An acceptor in a cubic valence band under uniaxial strain

The Luttinger parameters are γ₁ = 1, γ₂ = 0.1 and γ₃ = 0.3. With spin-3/2 matrices J, in effective atomic units, H = 0.625p² − 0.1Σ_a p_a²J_a² − 0.3Σ_(a<b) p_ap_b(J_aJ_b + J_bJ_a) + 0.25J_z² − 1/r. Enclose E, the lowest level with F_z = L_z + J_z ≡ 1/2 mod 4 and odd parity, in the 3D continuum.

Bounds, including intermediate ones, are rounded outwards (lower ones down, upper ones up). Gaps and percentages come from the printed numbers.

The bands' inverse masses are 0.8 and 1.2 along [001], and 0.4 and 1.6 along [111]. At p = 0 the states J_z = 3/2, 1/2, −1/2, −3/2 have energies 0.5625, 0.0625, 0.0625 and 0.5625, so the lowest edge is E₀ = 0.0625. The kinetic energy is ½p·Gp for a 12×12 matrix G, whose symmetric choice has eigenvalues 0.05756 (×4), 1.042 (×4), 1.7 (×2) and 2.1 (×2). The momenta commute, so −0.27iε_abc J_c + 0.27iε_abc J_c³ can be added to G_ab for free, which makes them 0.3920 (×4), 0.4043 (×4), 1.59875 (×2) and 2.80875 (×2).

The kinetic energy is at least 0.1955p², and the sector's lowest Coulomb level has n = 2, so E ≥ −1/(2·0.391·2²) + 0.0625 ≥ −0.2572. From above, the trial function r e^(−λr) with nℓ, m, spin = 2p, 1, −1/2 has ⟨H⟩ = 0.48λ² − 0.5λ + 0.0625, and λ = 0.52 gives E ≤ −0.0677.

To prove E ≥ ε, show that H − ε has no negative eigenvalue. For a share t of the kinetic energy, write H − ε = [t(p² + λ²)/2 − 1/r] + W. The bracket is diagonal in the Sturmians, which are Coulomb functions with the common exponent λ and ⟨1/r⟩ = 1. Its entries are tλn − 1, with n = radial nodes + ℓ + 1, so only the first few are negative. W is a sum of squares ‖Xψ‖². Projecting each Xψ on a few Sturmians can only lower it, and leaves a finite matrix (Bazley–Fox).

Now every square is projected on n ≤ N + 1 and ℓ ≤ max ℓ + 1. The upper bound is Rayleigh–Ritz's on n ≤ N, with its own λ, and both are checked in interval arithmetic.
N | max ℓ | functions | λ | t | lower | upper | gap/binding | seconds, given λ
2 | 1 | 3 | 1 | 0.38 | −0.132 | −0.071 | 0.41 | 0.1
3 | 2 | 6 | 0.9 | 0.38 | −0.0947 | −0.075 | 0.13 | 0.1
4 | 3 | 16 | 0.9 | 0.37 | −0.0883 | −0.0839 | 0.030 | 0.1
6 | 5 | 47 | 1.2 | 0.2 | −0.08610 | −0.08549 | 0.0041 | 0.1
8 | 6 | 89 | 1.2 | 0.2 | −0.085786 | −0.085644 | 9.6e-4 | 0.1
11 | 7 | 212 | 1.5 | 0.13 | −0.085714 | −0.0856941 | 1.3e-4 | 0.3
15 | 8 | 356 | 1.5 | 0.13 | −0.0857015 | −0.0856977 | 2.6e-5 | 0.6
19 | 9 | 690 | 2 | 0.074 | −0.08569933 | −0.08569876 | 3.8e-6 | 2
The binding energy obeys 0.14819876 ≤ E₀ − E ≤ 0.14819933, and relative gaps use its lower end. The earlier lower bound falls short of the best upper one by 116% (G's least eigenvalue).

At N = 11 and ε = −0.085714, W = ½p·(G − 0.13)p + diag(0.501964, 0.001964, 0.001964, 0.501964).

Keeping only the lowest angular momenta, at N = 11 and the same λ, with t searched afresh:
max ℓ | its weight in ψ at N = 19 (uncertified) | lower | upper
1 | 0.9841 | −0.147 | −0.075
3 | 0.0154 | −0.08621 | −0.08538
5 | 5.0e-4 | −0.085747 | −0.085675

The best Ritz function's moments (uncertified), with the first trial's in brackets, are ⟨1/r⟩ ≈ 0.329 (0.260), ⟨r⟩ ≈ 3.94 (4.81), ⟨p²⟩ ≈ 0.453 (0.270), ⟨J_z⟩ ≈ −0.439 (−0.500) and ⟨J_z²⟩ ≈ 0.315 (0.250).

Other levels, bounded the same way:
sector | level | lower | upper | level − E ≥ | ≤
F_z ≡ 3/2 mod 4, even | 1 | −0.1650 | −0.1632 | −0.0794 | −0.0775
F_z ≡ 1/2 mod 4, even | 1 | −0.54156 | −0.54120 | −0.45587 | −0.45550
F_z ≡ 3/2 mod 4, odd | 1 | −0.08625 | −0.08623 | −0.00056 | −0.00053

The sector's lowest level of H + gJ_z² is concave in g, and its slope is the mean ⟨J_z²⟩. So the chords between lower bounds at ±g and E ≤ −0.08569876 enclose that mean.
g | lower at g | lower at −g | mean ≥ | ≤
0.07 | −0.06458776 | −0.10943097 | 0.301 | 0.340
0.007 | −0.08350367 | −0.08791944 | 0.3135 | 0.3173
0.0008 | −0.08544720 | −0.08595179 | 0.3144 | 0.3163